Relaxation rate of a facilitated spin chain with additive rates

In equilibrium the sites of an infinite chain independently hold 0 or 1, with probabilities 1/3 and 2/3. Site i is redrawn at a rate equal to the number of the sets {i + 2} and {i − 1, i + 1} that hold only 1's. Bound the generator's gap Δ.

All bounds are rounded outwards (lower ones down, upper ones up). The percentage width comes from the printed bounds, as does the percentage after “at least”, which is rounded down.

Minus the generator is H = Σhᵢ, where hᵢ = g(1 − average over site i), and the rate g depends on the context, which is written with a dot for that site. A site with 11 on its right is always mobile, so that string can spread to free any site, and only constants are invariant.

On 2 free sites (in parentheses) between fixed ones, the nonzero blocks of H are
0(00,01)01 (and 2 more with this spectrum): [[2,−2], [−1,1]]/3, eigenvalues 0, 1
0(00,01,10,11)10 (and 1 more with this spectrum): [[2,0,−2,0], [0,2,0,−2], [−1,0,3,−2], [0,−1,−1,2]]/3, characteristic polynomial x(x − 1)(3x² − 6x + 2), eigenvalues 0, (3 − √3)/3, 1, (3 + √3)/3
0(00,01,10,11)11: [[4,−2,−2,0], [−1,3,0,−2], [−1,0,5,−4], [0,−1,−2,3]]/3, characteristic polynomial x(x − 1)(3x² − 12x + 11), eigenvalues 0, 1, (6 − √3)/3, (6 + √3)/3
1(00,01,10,11)10: [[2,0,−2,0], [0,4,0,−4], [−1,0,3,−2], [0,−2,−1,3]]/3, characteristic polynomial x(3x − 4)(3x² − 8x + 3), eigenvalues 0, (4 − √7)/3, 4/3, (4 + √7)/3
1(00,01,10,11)11: [[4,−2,−2,0], [−1,5,0,−4], [−1,0,5,−4], [0,−2,−2,4]]/3, eigenvalues 0, 4/3, 5/3, 3

On 3 free sites, the slowest blocks of H are
0(000,001,010,011,100,101,110,111)01: [[2,−2,0,0,0,0,0,0], [−1,3,0,0,0,−2,0,0], [0,0,2,−2,0,0,0,0], [0,0,−1,3,0,0,0,−2], [0,0,0,0,2,−2,0,0], [0,−1,0,0,−1,4,0,−2], [0,0,0,0,0,0,2,−2], [0,0,0,−1,0,−1,−1,3]]/3, characteristic polynomial x(x − 1)(3x² − 6x + 2)(27x⁴ − 108x³ + 135x² − 60x + 8), eigenvalues 0, 0.238, (3 − √3)/3, 0.508, 1, …
1(000,001,010,011,100,101,110,111)01: [[2,−2,0,0,0,0,0,0], [−1,3,0,0,0,−2,0,0], [0,0,4,−2,0,0,−2,0], [0,0,−1,5,0,0,0,−4], [0,0,0,0,2,−2,0,0], [0,−1,0,0,−1,4,0,−2], [0,0,−1,0,0,0,3,−2], [0,0,0,−2,0,−1,−1,4]]/3, characteristic polynomial x(x − 1)(81x⁶ − 648x⁵ + 1989x⁴ − 2958x³ + 2196x² − 744x + 88), eigenvalues 0, 0.252, 0.486, 1, 1.19, …

A short certificate, checked exactly, is M = 0.25{h₁,h₂} + 0.3{h₂,h₃} + 0.45{h₃,h₄} + 0.53{h₁,h₃} + 0.47{h₂,h₄} + {h₁,h₄} + ΣᵢΣ_P aᵢ(P) g(P) Pᵢ ≥ 0, where h = Σg(P) P, with one projector P for each context:
context | g | a₁, a₂, a₃, a₄ | g − Σa
0·01 | 1 | 0.09, 0.35, 0.26, 0.22 | 0.08
0·11 | 1 | 0.6, 0.4, 0, −0.08 | 0.08
1·01 | 1 | 0.18, 0.35, 0.25, 0.14 | 0.08
1·10 | 1 | 0.02, 0.2, 0.4, 0.3 | 0.08
1·11 | 2 | 0.25, 0.2, 1.1, 0.37 | 0.08
The anticommutators have total weight 1 at each distance up to 3, as in H², and farther terms commute and have products ≥ 0. So the translates of M add up to at most H² − 0.08H, and Δ ≥ 0.08.

Upper bounds. A test function Σₓe^(ikx)uₓ gives Δ ≤ f/S, its Dirichlet form over its variance, per site. Below, [w] is 1 where the string w occurs and 0 elsewhere. For u = [000000] at k = 0, f sums probability × rate × |change|² over one direction of each move that contributes: 00000(1→0)01 4/6561 × 1/3 × 4; 00000(1→0)11 8/6561 × 1/3 × 1; 10000(1→0)01 8/6561 × 1/3 × 1. S is the Fourier sum of the covariances at all distances, and both come from unrounded values. The best few distinct bounds from each length of string, with k the best multiple of π/2 or π/3 for each u:
u | mean | covariance at distance 0, 1, … | k | S | f | Δ ≤
[0] | 1/3 | 2/9 | 0 | 2/9 | 20/81 | 10/9
[00] | 1/9 | 8/81, 2/81 | 0 | 4/27 | 32/243 | 8/9
[01] | 2/9 | 14/81, −4/81 | π | 22/81 | 76/243 | 38/33
[000] | 1/27 | 26/729, 8/729, 2/729 | 0 | 46/729 | 32/729 | 16/23
[100] | 2/27 | 50/729, −4/729, −4/729 | π/2 | 58/729 | 16/243 | 24/29
[0000] | 1/81 | 80/6561, 26/6561, 8/6561, 2/6561 | 0 | 152/6561 | 32/2187 | 12/19
[00000] | 1/243 | 242/59049, 80/59049, 26/59049, 8/59049, … | 0 | 158/19683 | 32/6561 | 48/79
[000000] | 1/729 | 0.00137, 0.000455, 80/531441, 26/531441, … | 0 | 1444/531441 | 32/19683 | 216/361
Optimizing u on 2, 3, 7, 9 sites (2, 4, 64, 256 parameters, 0.4 s) gives Δ ≤ 0.828, 0.595, 0.410, 0.381 at k = 0.

Lower bounds. Let εₘ be the least nonzero level of m consecutive terms with the worst fixed boundary. Terms more than 2 apart commute, so their products are ≥ 0, and ‖h‖ ≤ 2. Squaring the block and adding its translates, as Knabe did, then gives Δ ≥ (mεₘ − 2² × 2)/(m − 2), which no length below makes positive. More flexibly, a semidefinite program makes Σᵢⱼhᵢhⱼ/(m − |i − j|) − γΣhᵢ/m + Y⊗1 − 1⊗Y ≥ 0 on the block, where Y acts on the excited states of m − 1 terms, within each class of strings that they connect. Over all translates Y cancels and only distant products are missing, so H² ≥ γH and Δ ≥ γ.
m | largest matrix | εₘ ≥ | that boundary | unknowns in Y | γ | seconds
3 | 8 | 0.2378 | 0…01 | 33 | fails (≈ −0.17) | 0.03
4 | 16 | 0.1686 | 0…01 | 181 | 0.197 | 0.08
5 | 32 | 0.2497 | 0…01 | 789 | 0.290 | 0.3
6 | 64 | 0.2293 | 0…01 | 3285 | 0.307 | 6
7 | 128 | 0.2497 | 0…01 | – | not run | 0.08
8 | 256 | 0.2497 | 0…01 | – | not run | 0.3

What mattered at m = 5. Each version of that inequality is limited by a worst block state (uncertified), whose products at distance 0, 1, … add up to about the best γ, in units of its energy. With Y = 0 it has 26, 1, 51, <1, 22% of its energy on successive terms, whereas Y forces equal shares.
version | % of its energy in the leading contexts | products by distance | γ
Y = 0 | 0·01: 39, 1·01: 33, 0·11: 21, 1·11: 4, the rest: 3 | 1.038, −0.048, −1.158, 0.028, 0.027 | none
no products beyond distance 2 | 0·01: 58, 0·11: 16, 1·11: 12, 1·10: 9, the rest: 5 | 1.1182, −0.1401, −0.9238 | 0.0542
full | 0·01: 67, 0·11: 17, 1·10: 7, 1·11: 7, the rest: 2 | 1.066, −0.067, −0.843, 0.107, 0.029 | 0.290

So 0.307 ≤ Δ ≤ 0.381, a width of 19% of the upper bound. The level ε₈ ≤ 0.2498, with ≈0, ≈0, ≈0, ≈0, <1, 36, 43, 21% of its energy on successive terms (averaged over its degenerate states), lies at least 18% below Δ: the ends put it inside the bulk gap.